The 3pπ level of NeH¹⁰⁺ at R = 0.8 bohr

An electron in ℝ³ has H = −½Δ − 10/r_A − 1/r_B in atomic units, with A and B fixed 0.8 apart. In ξ = (r_A+r_B)/0.8 and η = (r_B−r_A)/0.8, 3pπ has axial angular momentum m = 1, one node in ξ and no node in η. We enclose the 3pπ eigenvalue E.

Bounds are rounded outwards (lower ones down, upper ones up). Gaps and percentages come from the printed numbers, unless stated otherwise.

At R = 0 the level is the 3p state of charge 11, at −121/18. At large R, 3pπ becomes A's n = 3 parabolic state with n₁ = 1, n₂ = 0, at −50/9.

With E = −(25/8)p², 2r_Ar_B(H−E) splits into
X = −∂(ξ²−1)∂ + 1/(ξ²−1) + p²(ξ²−1) − 8.8ξ on ξ > 1 and Y = −∂(1−η²)∂ + 1/(1−η²) + p²(1−η²) − 7.2η on |η| < 1.
Let α be X's second eigenvalue, and β Y's lowest. Both grow with p, and they cancel at the p of 3pπ. So any p and λ with α ≥ λ ≥ −β prove E ≥ −(25/8)p², and the reverse inequalities prove the reverse.

For a lower bound take p = 1.42 and λ = −1.17, and put ν = 8.8/2p = 220/71 and x = 2.84(ξ−1). Expand in Laguerre functions, f = √x e^(−x/2) Σ cₖLₖ⁽¹⁾(x), whose squared norms go as the binomials C(k+1,1). X is the diagonal 5.68(k+1) − ν(ν−1) − 8.8, plus D†D with D = x d/dx + x/2 − 149/71, minus 1.42/(x+5.68). D†D is a sum of squares that link neighbouring k. The last term is −1/4 plus more squares, since f²x/(x+5.68) is the minimum of (f−d)² + xd²/5.68 over a second series d with coefficients dₖ. Dropping the squares that reach k ≥ 3 can only lower X + 1.17. It leaves a diagonal tail ≥ 8.33 and this form, exact in the proof and rounded here:
−8.703c₀² − 6.045c₁² + 7.972c₂² + (1.599c₀ + 2c₁)² + 2(0.5986c₁ + 3c₂)² + 0.25(c₀ − d₀)² + 0.5(c₁ − d₁)² + 0.75(c₂ − d₂)² + 0.08803(d₀ − d₁)² + 0.2641(d₁ − d₂)².
Gaussian elimination, here and below on the exact form, gives the pivots 0.338 (d₀), −6.08 (c₀), 0.830 (d₁), 0.508 (c₁), 0.873 (d₂), 1.10 (c₂). Each negative one counts an eigenvalue under λ, and with one negative pivot, α ≥ −1.17.

On series Σ (2l+1)uₗPₗ⁽¹⁾(η) of associated Legendre functions, Y − 1.17 has the form Σ C(l+1,2)[(2l+1)(l²+l−8.37)uₗ² + 7.2(l+2)(uₗ−uₗ₊₁)² + 2.0164(l+2)(l+3)(uₗ−uₗ₊₂)²/(2l+3)]. Dropping the squares that reach l ≥ 5 leaves a tail ≥ 21.63 and this symmetric 4×4 band matrix:
l | diagonal | to l+1 | to l+2 | pivot
1 | 7.329 | −21.6 | −4.839 | 7.33
2 | 89.73 | −86.4 | −17.28 | 26.1
3 | 459.7 | −216 | – | 67.9
4 | 1280 | – | – | 92.0
With no negative pivot, β ≥ 1.17 and E ≥ −(25/8)(1.42)² ≥ −6.302.

For an upper bound keep every square, but set the coefficients with k ≥ 3 or l ≥ 5 to zero, which can only raise α and β. At p = 1.41, λ = −1.3 and ν = 440/141, X + 1.3 gives
−8.727c₀² − 6.175c₁² + 7.658c₂² + (1.621c₀ + 2c₁)² + 2(0.6206c₁ + 3c₂)² + 3(−0.3794c₂)² + 0.25(c₀ − d₀)² + 0.5(c₁ − d₁)² + 0.75(c₂ − d₂)² + 0.08865(d₀ − d₁)² + 0.2660(d₁ − d₂)² + 0.5319d₂²,
with pivots 0.339 (d₀), −6.04 (c₀), 0.832 (d₁), 0.492 (c₁), 1.40 (d₂), −1.56 (c₂), so α < −1.3. Y − 1.3 gives Σ C(l+1,2)[(2l+1)(l²+l−8.5)uₗ² + 7.2(l+2)(uₗ−uₗ₊₁)² + 1.9881(l+2)(l+3)(uₗ−uₗ₊₂)²/(2l+3)], which is about −5.8 at (u₁, u₂, u₃, u₄) = (13, 4, 1, 0). So β < 1.3 and E < −6.212.

Keeping N Laguerre and L Legendre terms, and tuning p, gives these bounds on E. The spreads are the distances between the two bounds on α, and on β, at the true p.
N | L | α spread | β spread | lower | upper | gap/(−E) | time
0 | 0 | – | – | −13.5 | none | – | 8 ms
3 | 2 | 0.004 | 4 | −8.57 | −6.02 | 41% | 9 ms
3 | 4 | 0.004 | 0.07 | −6.294 | −6.256 | 0.61% | 9 ms
3 | 6 | 0.004 | 9×10⁻⁵ | −6.2600 | −6.2576 | 0.038% | 9 ms
4 | 6 | 0.0002 | 9×10⁻⁵ | −6.25883 | −6.25867 | 0.0026% | 8 ms
5 | 8 | 2×10⁻⁵ | 2×10⁻⁸ | −6.2587262 | −6.2587170 | 0.00015% | 8 ms
6 | 8 | 2×10⁻⁶ | 2×10⁻⁸ | −6.2587217 | −6.2587205 | 1.9×10⁻⁵% | 9 ms
8 | 8 | 4×10⁻⁸ | 2×10⁻⁸ | −6.258721058 | −6.258721022 | 5.8×10⁻⁷% | 10 ms
The first row, with no squares, solves 8p + 4.4/p − 19.36/p² = 14.25. With long cuts but one whole group of squares omitted, the bound is −9.11 without 7.2(1−η) (46% too low), −7.67 without D†D (23% too low), −7.05 without p²(1−η²) (13% too low) and −6.300 without the differences of the dₖ (0.66% too low).

Uncertified, the eigenfunctions of X and Y for 3pπ have ⟨ξ⟩ = 2.271, ⟨ξ²⟩ = 6.475, ⟨η⟩ = 0.524 and ⟨η²⟩ = 0.370. So ⟨1/r_A⟩ = (5/2)(2.271 + 0.524)/(6.475 − 0.370) = 1.14, ⟨1/r_B⟩ = (5/2)(2.271 − 0.524)/(6.475 − 0.370) = 0.715. Their unrounded values give ⟨−½Δ⟩ = 5.90 and, by the virial theorem, dE/dR = 0.45.

Stretching NeH¹⁰⁺ in 3pπ, cuts that reach a gap of 0.01% before rounding give:
R | p | N | L | E
0.4 | 0.72 | 5 | 5 | [−6.4867, −6.4864]
0.8 | 1.4 | 4 | 6 | [−6.2589, −6.2586]
1.2 | 2.1 | 4 | 7 | [−6.1140, −6.1138]
2 | 3.4 | 3 | 8 | [−5.9476, −5.9471]
3 | 5.1 | 3 | 9 | [−5.8397, −5.8390]
6 | 10 | 3 | 13 | [−5.7097, −5.7095]